Choosing operators to bound an observable: 4 electrons in 5 orbitals of the molecule C[CH2][Na] with its C1–C2 bond stretched to 2.00 Å

The molecule C₂H₅Na (SMILES C[CH2][Na], with its heavy atoms numbered from the left), with its C1–C2 bond stretched from 1.53 to 2.00 Å. Bond lengths in Å: C2–Na 2.35. We keep 4 electrons in 5 localized RHF/6-31G orbitals, and freeze the other 24. Filled in the mean field: 1 = σ(C1–C2), 2 = σ(C2–Na). Empty: 3 = sp(Na), 4 = σ*(C2–Na), 5 = σ*(C1–C2).

Let a_p and b_p remove an up and a down electron from orbital p, and E_pq = a_p†a_q + b_p†b_q. Then H = Σ h_pq E_pq + ½ Σ (pq|rs) (E_pq E_rs − δ_qr E_ps) is defined by these rounded integrals, with h_pq = h_qp and (pq|rs) = (qp|rs) = (rs|pq). Any others are set to zero. That can drop small repulsion integrals, apart from their mean field, which we add to h. With that and the rounding, this H is only a model of the active space. Energies are in millihartree.
h11 = −1571, h22 = −1503, h33 = −491, h44 = −812, h55 = −1239, h12 = −119, h13 = −11, h14 = 24, h15 = 162, h23 = 64, h24 = −252, h25 = 57, h34 = 35, h35 = 8, h45 = 24
(11|11) = 524, (11|22) = 340, (11|33) = 121, (11|44) = 223, (11|55) = 509, (22|22) = 523, (22|33) = 152, (22|44) = 304, (22|55) = 391, (33|33) = 200, (33|44) = 155, (33|55) = 124, (44|44) = 234, (44|55) = 246, (55|55) = 546
(12|12) = 19, (14|14) = 6, (15|15) = 150, (23|23) = 5, (24|24) = 67, (25|25) = 27, (34|34) = 10, (45|45) = 8
(11|12) = 28, (11|13) = 6, (11|14) = −17, (11|15) = 23, (11|23) = −17, (11|24) = 71, (11|25) = −27, (11|34) = 9, (11|35) = 5, (11|45) = −3, (22|12) = 18, (22|13) = 3, (22|15) = −103, (22|23) = −29, (22|24) = 116, (22|25) = −8, (22|34) = 7, (22|35) = −2, (33|13) = −3, (33|14) = 4, (33|15) = −10, (33|23) = 8, (33|24) = −10, (33|34) = −21, (44|12) = 4, (44|15) = −46, (44|23) = −11, (44|24) = 34, (44|34) = −3, (44|35) = −2, (55|12) = 24, (55|13) = 7, (55|14) = −15, (55|15) = −19, (55|23) = −19, (55|24) = 96, (55|25) = −23, (55|34) = 10, (55|35) = 3
(12|14) = 5, (12|15) = −6, (12|24) = 7, (12|25) = −21, (12|45) = −9, (13|15) = 2, (14|15) = −3, (14|24) = −4, (14|25) = −6, (14|45) = −5, (15|23) = 5, (15|24) = −42, (15|25) = 2, (15|34) = −2, (15|35) = 7, (15|45) = −4, (23|24) = −6, (23|34) = −5, (24|25) = −4, (24|34) = 6, (24|45) = 2, (25|45) = 13

E₀ is the lowest energy of this finite-basis H for 4 electrons with total spin 0. ⟨H⟩ is linear in the moments γ_pq = ⟨E_pq⟩ and Γ(pq|rs) = ⟨E_pq E_rs⟩ − δ_qr γ_ps, the spin-free one- and two-electron reduced density matrices (RDMs). As H is real, we can take the state to be real, with γ_pq = γ_qp and Γ(pq|rs) = Γ(rs|pq) = Γ(qp|sr). Minimizing ⟨H⟩ over all values of the moments that meet a chosen set of necessary conditions is a semidefinite program, and gives a lower bound (the variational 2-RDM method, or bootstrap).

Our operators are the excitations E_pq, the triplet excitations M_pq = √6 b_p†a_q, the singlet pairs S_pq = b_q a_p + b_p a_q, the triplet pairs T_pq = √6 a_q a_p, the hole pairs S† and T†, and c_p = √2 a_p and c†. The square roots only clear fractions. Averaging a state over all directions of its spin leaves γ and Γ unchanged, so we always do so, for trial states too. Then γ and Γ determine the averages of our operators' products. Normal ordering gives
⟨E_pq†E_rs⟩ = δ_pr γ_qs + Γ(qp|rs)
⟨M_pq†M_rs⟩ = 3δ_pr γ_qs − Γ(qp|rs) − 2Γ(qs|rp)
⟨S_pq†S_rs⟩ = Γ(pr|qs) + Γ(ps|qr)
For holes, add 2δ_pq w_rs + 2δ_rs w_pq − δ_ps w_rq − δ_rq w_ps to each Γ(pq|rs), where w = δ − γ.

The N-representability conditions that we impose are:
- Sum rules, two for the number of electrons and one for the total spin: Σ γ_pp = 4, Σ_r Γ(pq|rr) = 3γ_pq and Σ_r Γ(pr|rq) = 0.
- Box bounds: 0 ≤ γ_pp ≤ 2, 0 ≤ Γ(pp|qq) ≤ 4, and any other γ is within ±1 and Γ within ±2.
- ⟨A†A⟩ ≥ 0 for each single operator A above.
- The square O†O has ⟨O†O⟩ ≥ 0 for every real combination O of the operators in a chosen basis, so that their moment matrix ⟨A†B⟩ is positive semidefinite. It has a block for each type of operator, and the constant 1 counts as type E. Complete blocks give the P (S, T), Q (S†, T†) and G (E, M) conditions.

This H is small enough to diagonalize, so we do that first. To make a trial state, we take the main kets of the exact lowest state, and optimize and round their amplitudes. This trial state, which we don't normalize, gives an upper bound. In its kets, pq creates the singlet pair a_p†b_q† + a_q†b_p†, and pp creates a_p†b_p†.
ψ = 200|11 22⟩ − 33|22 55⟩ − 24|11 44⟩ − 11|11 24⟩ + 9|15 24⟩ + 8|11 23⟩ + 5|11 34⟩ − 5|11 55⟩ + 5|44 55⟩ − 4|12 44⟩ + 4|14 25⟩ − 4|15 22⟩ + 3|24 55⟩ − 2|11 33⟩ − 2|12 55⟩ − 2|13 22⟩ + 2|14 22⟩ − 2|15 23⟩ + 2|15 44⟩ + |12 34⟩ − |23 55⟩ − |34 55⟩
Its energy is U ≈ −3819.059, and its correlation energy, counted from its first ket, is 40. The orbitals hold 1.94, 1.95, 0.01, 0.04 and 0.06 electrons. By the gap we mean U minus the lower bound, and by a gain or loss a rise or fall of the lower bound. We also solve with complete blocks beforehand, and use that bound and E₀ to judge our progress and decide when to stop.

We want to bound X = γ44 in the lowest state with this number and spin. It is the number of electrons in orbital 4, and is 0.044 in ψ. That lowest state has ⟨H⟩ ≤ U, so we add that to the conditions, and find the least and the greatest X that they allow. We start from 47 operators, add 8 by a greedy search for the energy's bound, and drop 10 that add little to it. That gives this basis:
Block E: all but E12, E13, E31, E32, E33, E34, E35, E41, E52, E53 and E54
Block M: M11, M13, M15, M22, M35, M42, M44, M51, M55
Block S: S11, S15, S22, S24, S33, S44, S55
Block S†: S11†, S15†, S22†, S24†, S44†, S55†
Block c: all but c1
Block c†: all but c4†

We first find the interval that complete blocks allow, so that we can stop if ours gets nearly as narrow. At each step we look for single operators or groups of up to three that would rule out the solution at either end, and shortlist them by cheap estimates that use ψ. We try each candidate by solving for both ends again, and keep the one that narrows the interval most per operator. Those that we show or work through are picked afterwards: the winner, the best for each end and for the energy, and a sample that favours the better ones. We give each with the lowest eigenvalue that its block would have at each end's solution, and with what it would gain for the energy's own lower bound. The ends are rounded outwards, and their rises and falls follow from the rounded ends. Choices are made before rounding, and ties or very near ties are broken arbitrarily. Gains, losses and computed bounds follow from the rounded gaps, so a very small gain or loss shows as zero. Moments, matrix entries, weights and other diagnostics are each rounded from unrounded values, so they can disagree in the last digits, or show as zero when small. Numbers are computed in floating point unless they are called proved. Proved bounds are also rounded outwards, and the proof rounds U up. By the minimizer we mean the optimal moments, taken near their analytic centre if they aren't unique.

Step 1. Now 0.000 ≤ X ≤ 0.590, and the gap is 48.3. We try 27 candidates, and show 9.
The solution with the least X has Γ(22|22) = 1.31 (1.93 in ψ) and γ23 = −0.28 (0.07 in ψ; coefficient 128 in ⟨H⟩, counting every term with this moment). For A = S22†, B = S23† and C = S25†,
⟨A†A⟩ = 4 − 4γ22 + 2Γ(22|22) = 0.08
⟨A†B⟩ = −2γ23 + 2Γ(22|23) = 0.87, ⟨B†B⟩ = 2 − γ22 − γ33 + Γ(22|33) + Γ(23|32) = 0.63
⟨A†C⟩ = −2γ25 + 2Γ(22|25) = −0.31, ⟨B†C⟩ = −γ35 + Γ(22|35) + Γ(23|52) = 0.49, ⟨C†C⟩ = 2 − γ22 − γ55 + Γ(22|55) + Γ(25|52) = 0.28
So O = A − 0.8B + 0.6C has ⟨O†O⟩ = −1.7, against 0.10 in ψ.
add | eigenvalue at the least X | at the greatest | rise of the least X | fall of the greatest | gain for the energy
E12 | −0.76 | −1.0 | 0.000 | 0.145 | 17.6
M23 | −1.1 | −1.8 | 0.000 | 0.046 | 5.9
M25 | −1.4 | −1.7 | 0.000 | 0.049 | 6.7
M53 | −0.84 | −1.0 | 0.000 | 0.044 | 3.3
S12† | −0.62 | −0.95 | 0.000 | 0.043 | 4.0
S14† | −0.82 | −0.57 | 0.000 | 0.018 | 4.1
S23† | −0.59 | −0.64 | 0.000 | 0.023 | 2.9
S23†, S25† | −0.91 | −0.67 | 0.000 | 0.033 | 5.1
T13, T23 | −0.28 | −0.50 | 0.000 | 0.020 | 2.9
We keep E12, which moves an electron from σ(C2–Na) to σ(C1–C2).

Step 2. Now 0.000 ≤ X ≤ 0.445, and the gap is 30.7. We try 25 candidates, and show 7.
The solution with the greatest X has Γ(15|35) = −0.43 (0.00 in ψ; coefficient 14 in ⟨H⟩) and Γ(22|22) = 1.08 (1.93 in ψ). For A = S13†, B = S22† and C = S55†,
⟨A†A⟩ = 2 − γ11 − γ33 + Γ(11|33) + Γ(13|31) = 0.09
⟨A†B⟩ = 2Γ(12|32) = −0.31, ⟨B†B⟩ = 4 − 4γ22 + 2Γ(22|22) = 0.58
⟨A†C⟩ = 2Γ(15|35) = −0.87, ⟨B†C⟩ = 2Γ(25|25) = −0.28, ⟨C†C⟩ = 4 − 4γ55 + 2Γ(55|55) = 3.69
So O = A + 0.4B + 0.3C has ⟨O†O⟩ = −0.32, against 0.40 in ψ.
add | at the least | at the greatest | rise | fall | energy
E13 | −0.42 | −1.3 | 0.000 | 0.057 | 4.9
E32 | −0.11 | −0.26 | 0.000 | 0.037 | 2.7
E52 | −0.053 | −0.046 | 0.000 | 0.012 | 1.3
M53 | −1.1 | −1.1 | 0.000 | 0.043 | 4.7
S13 | −0.83 | −1.0 | 0.000 | 0.050 | 5.8
S14 | −0.83 | −0.49 | 0.000 | 0.017 | 1.8
S13† | −0.26 | −0.49 | 0.000 | 0.035 | 3.8
We keep E13, which moves an electron from sp(Na) to σ(C1–C2).

Step 3. Now 0.000 ≤ X ≤ 0.388, and the gap is 25.78. We try 27 candidates, and show 8.
The solution with the least X has Γ(15|45) = 0.31 (0.00 in ψ; coefficient −8 in ⟨H⟩). For A = S14†, B = S11† and C = S55†,
⟨A†A⟩ = 2 − γ11 − γ44 + Γ(11|44) + Γ(14|41) = 0.08
⟨A†B⟩ = −2γ14 + 2Γ(11|14) = 0.00, ⟨B†B⟩ = 4 − 4γ11 + 2Γ(11|11) = 0.14
⟨A†C⟩ = 2Γ(15|45) = 0.62, ⟨B†C⟩ = 2Γ(15|15) = −0.69, ⟨C†C⟩ = 4 − 4γ55 + 2Γ(55|55) = 3.85
So O = A − 0.8B − 0.3C has ⟨O†O⟩ = −0.19, against 0.17 in ψ.
add | at the least | at the greatest | rise | fall | energy
E35 | −0.40 | −0.55 | 0.000 | 0.041 | 3.16
E54 | −0.31 | −0.27 | 0.000 | 0.052 | 3.50
M25, M43 | −1.1 | −1.6 | 0.000 | 0.055 | 5.13
M54 | −1.0 | −0.91 | 0.000 | 0.034 | 2.18
S34 | −0.31 | −0.39 | 0.000 | 0.021 | 3.86
S14† | −0.13 | −0.091 | 0.000 | 0.002 | 0.99
T23, T45 | −0.49 | −0.58 | 0.000 | 0.005 | 0.75
T35, T45 | −0.017 | −0.39 | 0.000 | 0.018 | 0.39
We keep E54, which moves an electron from σ*(C2–Na) to σ*(C1–C2).

Step 4. Now 0.000 ≤ X ≤ 0.336, and the gap is 22.28. We try 27 candidates, and show 10.
The solution with the greatest X has Γ(24|35) = −0.66 (0.00 in ψ; coefficient 0 in ⟨H⟩), Γ(35|54) = −0.41 (0.00 in ψ; coefficient 0 in ⟨H⟩), γ33 = 0.17, γ34 = −0.23, γ44 = 0.34, Γ(24|42) = −0.01, Γ(24|45) = −0.01, Γ(35|53) = −0.02 and Γ(45|54) = 0.03. For O = E53 + 0.7 E24 + 0.6 E54,
⟨O†O⟩ = [γ33 + Γ(35|53)] + 0.49[γ44 + Γ(24|42)] + 0.36[γ44 + Γ(45|54)] + 1.4Γ(24|35) + 1.2[γ34 + Γ(35|54)] + 0.84Γ(24|45) = 0.15 + 0.16 + 0.13 − 0.92 − 0.77 − 0.01 = −1.26, against 0.03 in ψ.
add | at the least | at the greatest | rise | fall | energy
E53 | −0.61 | −0.83 | 0.000 | 0.061 | 6.16
M34 | −0.058 | −0.51 | 0.000 | 0.031 | 2.53
M53 | −0.31 | −0.51 | 0.000 | 0.011 | 1.43
S13 | −0.22 | −0.48 | 0.000 | 0.021 | 2.72
S34 | −0.35 | −0.42 | 0.001 | 0.027 | 4.39
S45 | −0.063 | −0.31 | 0.000 | 0.007 | 0.31
S12† | −0.11 | −0.21 | 0.000 | 0.013 | 1.18
S23† | −0.042 | −0.46 | 0.000 | 0.020 | 1.23
S45† | −0.078 | −0.10 | 0.000 | 0.002 | 0.55
T23, T24, T45 | −0.58 | −0.75 | 0.000 | 0.032 | 3.10
We keep E53, which moves an electron from sp(Na) to σ*(C1–C2).

Step 5. Now 0.000 ≤ X ≤ 0.275, and the gap is 16.12. We try 28 candidates, and show 7.
The solution with the greatest X has Γ(12|55) = 0.09 (0.01 in ψ; coefficient 48 in ⟨H⟩). For A = M15, B = M25, C = M51 and D = M42,
⟨A†A⟩ = 3γ55 − 2Γ(11|55) − Γ(15|51) = 0.25
⟨A†B⟩ = −2Γ(12|55) − Γ(15|52) = −0.21, ⟨B†B⟩ = 3γ55 − 2Γ(22|55) − Γ(25|52) = 0.20
⟨A†C⟩ = −3Γ(15|15) = 1.06, ⟨B†C⟩ = −3Γ(15|25) = 0.13, ⟨C†C⟩ = 3γ11 − 2Γ(11|55) − Γ(15|51) = 5.53
⟨A†D⟩ = −2Γ(14|25) − Γ(15|24) = −0.39, ⟨B†D⟩ = −3Γ(24|25) = −0.36, ⟨C†D⟩ = −2Γ(12|45) − Γ(15|42) = 0.14, ⟨D†D⟩ = 3γ22 − 2Γ(22|44) − Γ(24|42) = 4.58
So O = A + 0.7B − 0.2C + 0.1D has ⟨O†O⟩ = −0.27, against 0.057 in ψ.
add | at the least | at the greatest | rise | fall | energy
E32 | −0.049 | −0.079 | 0.001 | 0.027 | 1.88
M21 | −0.10 | −0.077 | 0.001 | 0.008 | 1.19
M23 | −1.1 | −0.80 | 0.002 | 0.057 | 4.20
M25 | −0.30 | −0.23 | 0.001 | 0.013 | 1.86
S12, S45 | −0.088 | −0.28 | 0.002 | 0.012 | 1.51
S13 | −0.033 | −0.076 | 0.001 | 0.007 | 0.60
S34 | −0.40 | −0.22 | 0.002 | 0.020 | 3.11
We keep M23, which moves an electron from sp(Na) to σ(C2–Na) and flips its spin.

Step 6. Now 0.002 ≤ X ≤ 0.218, and the gap is 11.92. We try 24 candidates, and show 6.
The solution with the greatest X has Γ(22|23) = 0.14 (0.08 in ψ; coefficient −58 in ⟨H⟩) and γ22 = 1.75 (1.95 in ψ). For A = M23, B = M22 and C = M21,
⟨A†A⟩ = 3γ33 − 2Γ(22|33) − Γ(23|32) = 0.06
⟨A†B⟩ = 3γ23 − 3Γ(22|23) = −0.12, ⟨B†B⟩ = 3γ22 − 3Γ(22|22) = 0.29
⟨A†C⟩ = 3γ13 − Γ(12|23) − 2Γ(13|22) = 0.13, ⟨B†C⟩ = 3γ12 − 3Γ(12|22) = 0.21, ⟨C†C⟩ = 3γ11 − 2Γ(11|22) − Γ(12|21) = 0.56
So O = A + 0.6B − 0.4C has ⟨O†O⟩ = −0.095, against 0.020 in ψ.
add | at the least | at the greatest | rise | fall | energy
E31 | −0.025 | −0.029 | 0.001 | 0.008 | 0.93
E32 | −0.035 | −0.034 | 0.002 | 0.010 | 1.24
M21 | −0.10 | −0.12 | 0.001 | 0.015 | 1.60
M24 | −0.10 | −0.25 | 0.002 | 0.018 | 2.56
S13 | −0.021 | −0.038 | 0.000 | 0.004 | 0.32
S12† | −0.072 | −0.12 | 0.001 | 0.007 | 1.04
We keep M24, which moves an electron from σ*(C2–Na) to σ(C2–Na) and flips its spin.

Step 7. Now 0.004 ≤ X ≤ 0.200, and the gap is 9.36. We try 26 candidates, and show 7.
The solution with the greatest X has Γ(12|55) = 0.07 (0.01 in ψ; coefficient 48 in ⟨H⟩) and Γ(15|25) = −0.05 (0.02 in ψ; coefficient 4 in ⟨H⟩). For A = M15, B = M25 and C = M51,
⟨A†A⟩ = 3γ55 − 2Γ(11|55) − Γ(15|51) = 0.20
⟨A†B⟩ = −2Γ(12|55) − Γ(15|52) = −0.17, ⟨B†B⟩ = 3γ55 − 2Γ(22|55) − Γ(25|52) = 0.17
⟨A†C⟩ = −3Γ(15|15) = 1.03, ⟨B†C⟩ = −3Γ(15|25) = 0.15, ⟨C†C⟩ = 3γ11 − 2Γ(11|55) − Γ(15|51) = 5.61
So O = A + 0.7B − 0.2C has ⟨O†O⟩ = −0.18, against 0.021 in ψ.
add | at the least | at the greatest | rise | fall | energy
E32 | −0.045 | −0.036 | 0.003 | 0.015 | 1.42
M21 | −0.093 | −0.13 | 0.002 | 0.015 | 1.35
M25 | −0.13 | −0.23 | 0.002 | 0.012 | 1.56
M52 | −0.055 | −0.055 | 0.002 | 0.003 | 0.69
S12†, S45† | −0.10 | −0.21 | 0.002 | 0.015 | 1.35
T13, T23, T25 | −0.018 | 0.023 | 0.001 | 0.000 | 0.00
T14, T23 | −0.010 | 0.014 | 0.001 | 0.000 | 0.00
We keep E32, which moves an electron from σ(C2–Na) to sp(Na).

Step 8. Now 0.007 ≤ X ≤ 0.185, and the gap is 7.94. We try 24 candidates, and show 7.
The solution with the least X has γ44 = 0.01 (0.04 in ψ) and Γ(24|25) = 0.14 (0.00 in ψ; coefficient −8 in ⟨H⟩). For A = E24, B = E52 and C = E51,
⟨A†A⟩ = γ44 + Γ(24|42) = 0.0108
⟨A†B⟩ = Γ(24|25) = 0.137, ⟨B†B⟩ = γ22 + Γ(25|52) = 1.93
⟨A†C⟩ = Γ(15|24) = 0.099, ⟨B†C⟩ = γ12 + Γ(15|52) = 0.03, ⟨C†C⟩ = γ11 + Γ(15|51) = 1.94
So O = A − 0.07B − 0.05C has ⟨O†O⟩ = −0.0038, against 0.053 in ψ.
add | at the least | at the greatest | rise | fall | energy
E52 | −0.019 | −0.023 | 0.002 | 0.008 | 1.32
M25 | −0.11 | −0.25 | 0.002 | 0.015 | 1.78
M41 | −0.013 | −0.12 | 0.001 | 0.012 | 0.89
S45 | −0.060 | −0.19 | 0.001 | 0.009 | 0.99
T14, T24 | −0.0028 | −0.012 | 0.000 | 0.000 | 0.29
T14, T35 | −0.064 | −0.015 | 0.000 | 0.000 | 0.02
T14†, T15†, T25† | −0.012 | 0.0034 | 0.000 | 0.000 | 0.17
We keep M25, which moves an electron from σ*(C1–C2) to σ(C2–Na) and flips its spin.

Step 9. Now 0.009 ≤ X ≤ 0.170, and the gap is 6.16. We try 27 candidates, and show 9.
The solution with the least X has Γ(15|43) = 0.062 (0.00 in ψ; coefficient −4 in ⟨H⟩), γ44 = 0.009 (0.044 in ψ), γ55 = 0.06, Γ(15|51) = 0.00 and Γ(34|43) = 0. For O = E34 − 0.7 E15,
⟨O†O⟩ = [γ44 + Γ(34|43)] + 0.49[γ55 + Γ(15|51)] − 1.4Γ(15|43) = 0.009 + 0.029 − 0.087 = −0.049, against 0.075 in ψ.
add | at the least | at the greatest | rise | fall | energy
E34 | −0.055 | −0.026 | 0.000 | 0.004 | 0.15
E41 | −0.0058 | −0.030 | 0.001 | 0.016 | 0.81
M21 | −0.024 | −0.10 | 0.000 | 0.011 | 0.45
M32 | −0.010 | −0.027 | 0.000 | 0.004 | 0.30
M41 | −0.012 | −0.11 | 0.000 | 0.012 | 0.52
S13 | −0.011 | −0.036 | 0.000 | 0.003 | 0.18
S12†, S14†, S45† | −0.019 | −0.061 | 0.001 | 0.008 | 0.33
S25† | −0.0090 | −0.029 | 0.000 | 0.005 | 0.12
S45† | −0.018 | −0.033 | 0.000 | 0.003 | 0.18
We keep E41, which moves an electron from σ(C1–C2) to σ*(C2–Na).

Step 10. Now 0.0101 ≤ X ≤ 0.1535, and the gap is 5.35. We try 24 candidates, and show 6.
The solution with the greatest X has Γ(15|25) = 0.10 (0.02 in ψ; coefficient 4 in ⟨H⟩) and Γ(25|52) = −0.074 (−0.059 in ψ; coefficient 27 in ⟨H⟩). For A = E25, B = E15, C = E51 and D = E52,
⟨A†A⟩ = γ55 + Γ(25|52) = 0.0082
⟨A†B⟩ = Γ(15|52) = −0.011, ⟨B†B⟩ = γ55 + Γ(15|51) = 0.088
⟨A†C⟩ = Γ(15|25) = 0.095, ⟨B†C⟩ = Γ(15|15) = −0.34, ⟨C†C⟩ = γ11 + Γ(15|51) = 1.91
⟨A†D⟩ = Γ(25|25) = −0.123, ⟨B†D⟩ = Γ(15|25) = 0.10, ⟨C†D⟩ = γ12 + Γ(15|52) = 0.06, ⟨D†D⟩ = γ22 + Γ(25|52) = 1.75
So O = A − 0.4B − 0.1C + 0.1D has ⟨O†O⟩ = −0.012, against 0.015 in ψ.
add | at the least | at the greatest | rise | fall | energy
E52 | −0.015 | −0.026 | 0.0010 | 0.0071 | 0.43
M52 | −0.028 | −0.034 | 0.0007 | 0.0013 | 0.14
S12†, S45† | −0.019 | −0.039 | 0.0009 | 0.0047 | 0.28
S25† | −0.0083 | −0.033 | 0.0002 | 0.0074 | 0.34
S45† | −0.017 | −0.010 | 0.0007 | 0.0013 | 0.15
T14, T24 | −0.00018 | −0.027 | 0.0000 | 0.0025 | 0.25
We keep E52, which moves an electron from σ(C2–Na) to σ*(C1–C2).

Step 11. Now 0.0111 ≤ X ≤ 0.1464, and the gap is 4.92. We try 25 candidates, and show 10.
The solution with the least X has Γ(44|44) = 0.0064 (0.030 in ψ), Γ(24|34) = 0.0005 (−0.010 in ψ; coefficient 12 in ⟨H⟩), Γ(22|22) = 1.97, Γ(22|23) = 0.064, Γ(22|33) = 0.005, Γ(23|32) = 0.004 and Γ(24|24) = −0.112. For O = S44 − 0.8 S23 + 0.1 S22,
⟨O†O⟩ = 2Γ(44|44) + 0.64[Γ(22|33) + Γ(23|32)] + 0.02Γ(22|22) − 3.2Γ(24|34) + 0.4Γ(24|24) − 0.32Γ(22|23) = 0.0128 + 0.0058 + 0.0394 − 0.0016 − 0.0448 − 0.0205 = −0.0089, against 0.017 in ψ.
add | at the least | at the greatest | rise | fall | energy
M21 | −0.033 | −0.090 | 0.0007 | 0.0090 | 0.45
M32 | −0.0068 | −0.020 | 0.0005 | 0.0026 | 0.27
S14, S35 | −0.059 | −0.037 | 0.0004 | 0.0010 | 0.16
S23 | −0.0073 | −0.0087 | 0.0004 | 0.0005 | 0.07
S45 | −0.0040 | −0.028 | 0.0001 | 0.0004 | 0.01
S12† | −0.010 | −0.033 | 0.0002 | 0.0013 | 0.14
S25† | −0.0022 | −0.015 | 0.0001 | 0.0032 | 0.13
S34† | −0.0028 | −0.010 | 0.0002 | 0.0017 | 0.09
T14, T15, T24 | −0.0038 | −0.039 | 0.0007 | 0.0074 | 0.68
T14, T25, T35 | −0.056 | −0.025 | 0.0003 | 0.0005 | 0.06
We keep M21, which moves an electron from σ(C1–C2) to σ(C2–Na) and flips its spin.

Step 12. Now 0.0118 ≤ X ≤ 0.1374, and the gap is 4.47. We try 26 candidates, and show 10.
The solution with the least X has Γ(13|33) = 0.0019 (0.0000 in ψ; coefficient −6 in ⟨H⟩), Γ(11|33) = 0.0034 (0.009 in ψ), Γ(23|23) = −0.053 (−0.019 in ψ; coefficient 5 in ⟨H⟩), Γ(12|32) = 0.002, Γ(13|31) = −0.0034, Γ(22|22) = 1.97 and Γ(33|33) = 0.0014. For O = S13 − S33 − 0.03 S22,
⟨O†O⟩ = [Γ(11|33) + Γ(13|31)] + 2Γ(33|33) + 0.0018Γ(22|22) − 4Γ(13|33) − 0.12Γ(12|32) + 0.12Γ(23|23) = 0.0000 + 0.0028 + 0.0035 − 0.0076 − 0.0002 − 0.0064 = −0.0079, against 0.0067 in ψ.
add | at the least | at the greatest | rise | fall | energy
M32 | −0.0065 | −0.018 | 0.0005 | 0.0027 | 0.27
E34 | −0.048 | −0.031 | 0.0004 | 0.0028 | 0.17
M34 | −0.042 | −0.026 | 0.0004 | 0.0016 | 0.09
M45 | −0.0065 | −0.041 | 0.0001 | 0.0022 | 0.11
S12 | −0.0040 | −0.019 | 0.0002 | 0.0021 | 0.13
S13 | −0.0057 | −0.0082 | 0.0002 | 0.0005 | 0.07
S14, S35 | −0.053 | −0.037 | 0.0003 | 0.0010 | 0.08
T14, T15, T24 | −0.0039 | −0.031 | 0.0006 | 0.0067 | 0.54
T14, T25, T35 | −0.048 | −0.017 | 0.0002 | 0.0003 | 0.03
T15, T24 | −0.0038 | −0.013 | 0.0006 | 0.0018 | 0.31
We keep M32, which moves an electron from σ(C2–Na) to sp(Na) and flips its spin.

Step 13. Now 0.0123 ≤ X ≤ 0.1347, and the gap is 4.20. We try 25 candidates, and show 11.
The solution with the greatest X has γ34 = −0.05 (−0.01 in ψ; coefficient 70 in ⟨H⟩) and Γ(22|33) = 0.022 (0.004 in ψ). For A = M23, B = M24 and C = M45,
⟨A†A⟩ = 3γ33 − 2Γ(22|33) − Γ(23|32) = 0.0293
⟨A†B⟩ = 3γ34 − 2Γ(22|34) − Γ(23|42) = −0.083, ⟨B†B⟩ = 3γ44 − 2Γ(22|44) − Γ(24|42) = 0.259
⟨A†C⟩ = −Γ(23|54) − 2Γ(24|53) = 0.022, ⟨B†C⟩ = −3Γ(24|54) = 0.048, ⟨C†C⟩ = 3γ55 − 2Γ(44|55) − Γ(45|54) = 0.145
So O = A + 0.4B − 0.3C has ⟨O†O⟩ = −0.0073, against 0.019 in ψ.
add | at the least | at the greatest | rise | fall | energy
E34 | −0.051 | −0.032 | 0.0003 | 0.0034 | 0.16
M12 | −0.0066 | −0.0084 | 0.0001 | 0.0003 | 0.02
M34 | −0.045 | −0.027 | 0.0004 | 0.0022 | 0.13
M45 | −0.0059 | −0.038 | 0.0001 | 0.0021 | 0.10
M54 | −0.11 | −0.066 | 0.0004 | 0.0015 | 0.10
S23† | −0.0027 | −0.0063 | 0.0003 | 0.0020 | 0.10
S25† | −0.0044 | −0.014 | 0.0001 | 0.0023 | 0.10
T14, T15, T24 | −0.0041 | −0.030 | 0.0007 | 0.0062 | 0.51
T14, T25, T35 | −0.051 | −0.023 | 0.0002 | 0.0005 | 0.04
T14, T35 | −0.041 | −0.012 | 0.0002 | 0.0002 | 0.02
T15, T24 | −0.0040 | −0.012 | 0.0007 | 0.0015 | 0.27
We keep E34, which moves an electron from σ*(C2–Na) to sp(Na).

Step 14. Now 0.0126 ≤ X ≤ 0.1313, and the gap is 4.04. We try 26 candidates, and show 9.
The solution with the least X has γ22 = 1.979 (1.951 in ψ) and Γ(15|22) = −0.041 (−0.069 in ψ; coefficient −206 in ⟨H⟩). For A = S25†, B = S12† and C = S14†,
⟨A†A⟩ = 2 − γ22 − γ55 + Γ(22|55) + Γ(25|52) = 0.0005
⟨A†B⟩ = −γ15 + Γ(12|25) + Γ(15|22) = 0.0075, ⟨B†B⟩ = 2 − γ11 − γ22 + Γ(11|22) + Γ(12|21) = 0.019
⟨A†C⟩ = Γ(12|45) + Γ(15|42) = −0.004, ⟨B†C⟩ = −γ24 + Γ(11|24) + Γ(12|41) = 0.005, ⟨C†C⟩ = 2 − γ11 − γ44 + Γ(11|44) + Γ(14|41) = 0.05
So O = A − 0.4B + 0.1C has ⟨O†O⟩ = −0.0032, against 0.034 in ψ.
add | at the least | at the greatest | rise | fall | energy
M41 | −0.0071 | −0.024 | 0.0004 | 0.0029 | 0.17
S23 | −0.0013 | −0.0074 | 0.0001 | 0.0005 | 0.03
S25 | −0.0018 | −0.011 | 0.0001 | 0.0003 | 0.02
S12†, S14†, S25† | −0.0056 | −0.021 | 0.0004 | 0.0038 | 0.21
S12†, S25†, S45† | −0.0065 | −0.026 | 0.0005 | 0.0056 | 0.28
S23† | −0.0022 | −0.0054 | 0.0003 | 0.0017 | 0.09
S45† | −0.0022 | −0.0048 | 0.0002 | 0.0008 | 0.07
T14, T15, T24 | −0.0044 | −0.028 | 0.0008 | 0.0061 | 0.52
T15, T24 | −0.0042 | −0.011 | 0.0008 | 0.0015 | 0.28
We keep M41, which moves an electron from σ(C1–C2) to σ*(C2–Na) and flips its spin.

Step 15. Now 0.0130 ≤ X ≤ 0.1284, and the gap is 3.87. We try 26 candidates, and show 11.
The solution with the least X has Γ(11|44) = 0.01 (0.08 in ψ). For A = S33, B = S14 and C = S22,
⟨A†A⟩ = 2Γ(33|33) = 0.0019
⟨A†B⟩ = 2Γ(13|43) = −0.0023, ⟨B†B⟩ = Γ(11|44) + Γ(14|41) = 0.0030
⟨A†C⟩ = 2Γ(23|23) = −0.082, ⟨B†C⟩ = 2Γ(12|42) = −0.002, ⟨C†C⟩ = 2Γ(22|22) = 3.94
So O = A + 0.6B + 0.02C has ⟨O†O⟩ = −0.0015, against 0.013 in ψ.
add | at the least | at the greatest | rise | fall | energy
M12 | −0.0036 | −0.010 | 0.0001 | 0.0004 | 0.01
M14 | −0.00058 | −0.036 | 0.0000 | 0.0017 | 0.05
M53 | −0.0084 | −0.010 | 0.0001 | 0.0009 | 0.04
M54 | −0.0075 | −0.0056 | 0.0001 | 0.0008 | 0.04
S14 | −0.0017 | −0.0068 | 0.0000 | 0.0006 | 0.04
S12†, S25† | −0.0047 | −0.023 | 0.0001 | 0.0043 | 0.19
S12†, S25†, S45† | −0.0061 | −0.031 | 0.0004 | 0.0065 | 0.29
S23† | −0.0026 | −0.0052 | 0.0002 | 0.0015 | 0.08
S25† | −0.0034 | −0.013 | 0.0001 | 0.0024 | 0.10
T14, T15, T24 | −0.0046 | −0.027 | 0.0006 | 0.0059 | 0.49
T15, T24 | −0.0044 | −0.010 | 0.0006 | 0.0012 | 0.25
We keep S25†, which puts a singlet pair into σ(C2–Na) and σ*(C1–C2).

Step 16. Now 0.0131 ≤ X ≤ 0.1260, and the gap is 3.77. We try 25 candidates, and show 9.
The solution with the greatest X has γ34 = −0.05 (−0.01 in ψ; coefficient 70 in ⟨H⟩) and Γ(11|33) = 0.043 (0.009 in ψ). For A = M13 and B = M14,
⟨A†A⟩ = 3γ33 − 2Γ(11|33) − Γ(13|31) = 0.006
⟨A†B⟩ = 3γ34 − 2Γ(11|34) − Γ(13|41) = −0.036, ⟨B†B⟩ = 3γ44 − 2Γ(11|44) − Γ(14|41) = 0.092
So O = A + 0.4B has ⟨O†O⟩ = −0.0081, against 0.00069 in ψ.
add | at the least | at the greatest | rise | fall | energy
M14 | −0.0034 | −0.042 | 0.0000 | 0.0024 | 0.04
M34 | −0.0022 | −0.014 | 0.0001 | 0.0014 | 0.04
M43 | −0.00085 | −0.015 | 0.0000 | 0.0015 | 0.05
S12 | −0.0024 | −0.0068 | 0.0001 | 0.0012 | 0.05
S13 | −0.0047 | −0.0048 | 0.0001 | 0.0005 | 0.03
S35 | −0.0010 | −0.010 | 0.0000 | 0.0006 | 0.02
S12† | −0.0017 | −0.016 | 0.0000 | 0.0019 | 0.09
T15, T24 | −0.0048 | −0.010 | 0.0008 | 0.0009 | 0.28
T14†, T15†, T25† | −0.0039 | −0.020 | 0.0001 | 0.0022 | 0.13
We keep M14, which moves an electron from σ*(C2–Na) to σ(C1–C2) and flips its spin.

We have added 16 operators. We stop here to keep the program small. A greedy search for the energy's bound, in which we allow larger groups, would have added E12, E13, E32, E34, E41, E53, E54, M21, M24, M25, S12, S13, S14, S34, T15 and T24 instead.
basis | least X | greatest X | energy's gap
chosen for X | 0.013 | 0.124 | 3.73
chosen for the energy | 0.012 | 0.129 | 3.78
complete | 0.017 | 0.105 | 2.500

For a proof, we bound H + fX from below with our basis, where 1/|f| is about the multiplier of the energy condition at each end. The certificates, rounded to rational numbers and verified in exact arithmetic, prove that in every state with this number and spin:
⟨H⟩ + 300X ≥ −3815.12, so ⟨H⟩ ≤ −3819.05 gives X ≥ 0.013.
⟨H⟩ − 85X ≥ −3829.57, so ⟨H⟩ ≤ −3819.05 gives X ≤ 0.124.
So we have proved 0.013 ≤ X ≤ 0.124 in the lowest state of this H with this number and spin. The exact state from our earlier diagonalization has X ≈ 0.046.